Bounds on ground-state correlations in the Hubbard model on a chain with four-rings, hexagons and four sites per cell at n = 3/4

Spin-½ electrons move on an infinite one-dimensional lattice with sites A, B, C and D in each cell. Each cell's bonds, with the far end's cell offset in brackets, are of three types:
  α: A–B, C–D
  β: A–C, B–D
  γ: B–D(1), C–A(1)
Each site has three bonds.

  H = −Σ_bonds t T_ij + Σ_sites U d_i,

with T_ij = Σ_σ (c†_iσ c_jσ + h.c.), n_i = n_i↑ + n_i↓ and d_i = n_i↑ n_i↓. Here t = 1 and U = 6. There are n = 3/4 electrons per site, or 3 per cell, and e is the ground-state energy per site. What can be proved about ⟨d(A0)⟩ and ⟨T(B0,D1)⟩ and about other local means, in any ground state averaged over the translations and point symmetries of H? Sites are named by position, so B1 is site B of cell 1.

Bounds and proved ranges are rounded outwards (lower ends down, upper ends up), and a tiny safety margin can shift even round values. Percentages and ratios come from the printed numbers.

Averaging also over spin rotations changes none of the means bounded here. The state's expectation values (moments) have the given density, and obey four more kinds of constraint. Minimizing and maximizing a mean over all symmetric moments that do so is a semidefinite program, whose dual certifies the range.

Positivity: ⟨O†O⟩ ≥ 0 for every O on one bond, and for all linear combinations of the following. Operators are taken from windows: those of radius 0 to 3, counted in bonds, around the sites B0 D1 hold 2, 6, 12 and 16 sites. The largest supplies c_i; b_i. That of radius 1 supplies S_i; {n_i, n_i²}; c_i c_i; c†_i c_j; c_i c_j; ñ_i c_j; S_i c_j; c†_i c_j c_j; S_i S_j. Here a pair i, j is a bond; ñ_i = n_i − 1; b_iσ = (2n_i,−σ − 1)c_iσ; S is the spin. Adjoints and all spin components are included. Positivity is also imposed for all O on the sites A0 B0 C0, A0 B0 D1 and A0 C0 A1. These involve 692 moments and give e ≥ −0.9792.

Energy: a ground state lies below every trial state. Uncorrelated sites, filled at random so as to minimize just the on-site terms, have energy 0. A Hartree–Fock state in a doubled cell (local spins up to 0.30, hardly any net spin) gives e ≤ −0.7008. Matrix-product states of bond dimension 16, 40 and 100 give e ≤ −0.8565, −0.8796 and −0.8809. So the moments' energy is held below −0.8809.

Stationarity: ⟨[H, O]⟩ = 0 for every number-conserving O. A search among O of low degree gave 27 independent equations with no new moments, raising the bound to −0.9772. Examples follow. We write P_ij = c†_i↑ c†_i↓ c_j↓ c_j↑ + h.c., X_ij = Σ_σ (c†_iσ c_jσ + h.c.) n_i,−σ, Y_ij = Σ_σ (c†_iσ c_jσ + h.c.)(n_i,−σ − n_j,−σ)², S_ij = ½ c†_i σ c_j + h.c. (σ being the Pauli matrices) and R_kij = c†_k↑ c†_k↓ (c_i↓ c_j↑ + c_j↓ c_i↑) + h.c.
O = Σ_σ n_i,−σ c†_iσ c_jσ − h.c., with i = D1, j = B0, gives after merging equivalent terms
  4⟨d(A0)⟩ + ⟨X(D1,A0)⟩ + ⟨X(B0,B1)⟩ − ⟨n(B0) n(D1)⟩ + 4⟨S(B0)·S(D1)⟩ + 2⟨P(B0,D1)⟩ + 3⟨Y(B0,D1)⟩ − 0.5⟨n(D1) T(B0,B1)⟩ + 2⟨S(D1)·S(B0,B1)⟩ + ⟨R(D1,B0,B1)⟩ − 0.5⟨n(D1) T(B0,C1)⟩ + 2⟨S(D1)·S(B0,C1)⟩ + ⟨R(D1,B0,C1)⟩ = 0.
From the best trial state's unrounded means these terms are about 0.14, 0.02, 0.02, −0.50, −0.11, 0.04, 0.69, 0.05, −0.29, 0.09, 0.05, −0.29 and 0.09, which cancel to two decimals. Without stationarity, the moments found at the lowest and highest ⟨d(A0)⟩ make it −1.13 and 0.83.
O = Σ_σ n_i,−σ c†_iσ c_jσ − h.c., with i = C0, j = A0, gives after merging equivalent terms
  4⟨d(A0)⟩ − ⟨n(A0) n(C0)⟩ + 4⟨S(A0)·S(C0)⟩ + 2⟨P(A0,C0)⟩ + 3⟨Y(A0,C0)⟩ + ⟨X(A0,D0)⟩ + ⟨X(A0,A1)⟩ − 0.5⟨n(C0) T(A0,D0)⟩ + 2⟨S(C0)·S(A0,D0)⟩ + ⟨R(C0,A0,D0)⟩ − 0.5⟨n(C0) T(A0,A1)⟩ + 2⟨S(C0)·S(A0,A1)⟩ + ⟨R(C0,A0,A1)⟩ = 0.
From the best trial state's unrounded means these terms are about 0.144, −0.508, −0.708, 0.069, 1.249, 0.131, 0.004, −0.090, −0.259, 0.117, 0.052, −0.294 and 0.092, with sum −0.001. Without stationarity, the moments found at the lowest and highest ⟨d(A0)⟩ make it −1.09 and 1.04.
O = Σ_σ n_i,−σ c†_iσ c_jσ − h.c., with i = B0, j = A0, gives after merging equivalent terms
  4⟨d(A0)⟩ − ⟨n(A0) n(B0)⟩ + 4⟨S(A0)·S(B0)⟩ + 2⟨P(A0,B0)⟩ + 3⟨Y(A0,B0)⟩ + ⟨X(A0,D0)⟩ + ⟨X(A0,D1)⟩ − 0.5⟨n(B0) T(A0,D0)⟩ + 2⟨S(B0)·S(A0,D0)⟩ + ⟨R(B0,A0,D0)⟩ − 0.5⟨n(B0) T(A0,D1)⟩ + 2⟨S(B0)·S(A0,D1)⟩ + ⟨R(B0,A0,D1)⟩ = 0.
From the best trial state's unrounded means these terms are about 0.144, −0.508, −0.708, 0.069, 1.249, 0.131, 0.004, −0.090, −0.259, 0.117, 0.052, −0.294 and 0.092, with sum −0.001. Without stationarity, the moments found at the lowest and highest ⟨d(A0)⟩ make it −1.09 and 1.04.

Stability: the state is a ground state of H − μN for some chemical potential μ, so ⟨O†[H − μN, O]⟩ ≥ 0. This is imposed for linear combinations of one-site operators from the window of radius 1. Since μ is unknown, they have to conserve N. For Hermitian O it is the sum rule ⟨[O, [H, O]]⟩ ≥ 0:
  O = d(A1) gives ⟨X(A1,B1)⟩ + ⟨X(A1,C1)⟩ + ⟨X(C0,A1)⟩ ≥ 0;
  O = n(A1) gives ⟨T(A1,B1)⟩ + ⟨T(A1,C1)⟩ + ⟨T(C0,A1)⟩ ≥ 0.

The table has the proved ranges as constraints are added, and then as some are weakened again.
constraints | ⟨d(A0)⟩ | ⟨T(B0,D1)⟩ | seconds
single bonds and energy | 0.0004 to 0.2219 | −0.239 to 1.501 | <0.1
positivity and energy | 0.0045 to 0.0677 | 0.398 to 1.180 | 2
+ stationarity | 0.0170 to 0.0564 | 0.431 to 1.088 | 2
+ stability | 0.0170 to 0.0564 | 0.431 to 1.088 | 2
all four, with the mean-field ceiling −0.7008 | 0.0050 to 0.0908 | 0.057 to 1.209 | 2
no energy ceiling | 0.0000 to 0.3751 | −0.352 to 1.215 | 1
no energy ceiling and no stability | 0.0000 to 0.3751 | −1.214 to 1.215 | 1
For ⟨d(A0)⟩, stationarity narrows the range by 38%. With no ceiling it is 9.5 times as wide. For ⟨T(B0,D1)⟩, stationarity narrows the range by 16%. With no ceiling it is 2.4 times as wide, and there stability cuts 35% of the range.

With all constraints, the proved ranges are these, beside uncertified values.
mean | bonds apart | proved range | best trial state | mean field
⟨d(A0)⟩ | 0 | 0.0170 to 0.0564 | 0.0360 | 0.0554
⟨T(B0,D1)⟩ | 1 | 0.431 to 1.088 | 0.652 | 0.673
⟨T(B0,D0)⟩ | 1 | 0.260 to 1.112 | 0.771 | 0.707
⟨T(A0,D0)⟩ | 2 | −0.322 to 0.561 | 0.397 | 0.294
⟨T(B0,B1)⟩ | 2 | −0.385 to 0.503 | 0.007 | 0.017
⟨S(B0)·S(D1)⟩ | 1 | −0.373 to 0.099 | −0.027 | −0.012
⟨S(A0)·S(B0)⟩ | 1 | −0.384 to 0.115 | −0.177 | −0.113
⟨S(A0)·S(D0)⟩ | 2 | −0.432 to 0.156 | −0.006 | 0.012
⟨S(A0)·S(D1)⟩ | 2 | −0.399 to 0.154 | −0.044 | −0.020
⟨n(B0) n(D1)⟩ | 1 | 0.409 to 0.618 | 0.501 | 0.480
⟨n(A0) n(B0)⟩ | 1 | 0.411 to 0.636 | 0.508 | 0.500
⟨n(A0) n(D0)⟩ | 2 | 0.403 to 0.765 | 0.550 | 0.546
⟨n(A0) n(D1)⟩ | 2 | 0.427 to 0.702 | 0.553 | 0.559

The sign of the spin correlation is left open for ⟨S(B0)·S(D1)⟩, ⟨S(A0)·S(B0)⟩, ⟨S(A0)·S(D0)⟩ and ⟨S(A0)·S(D1)⟩. The ranges exclude none of the mean-field values. The energy itself is known to 11% of the 0.8809 gained over the uncorrelated sites: −0.9772 ≤ e ≤ −0.8809.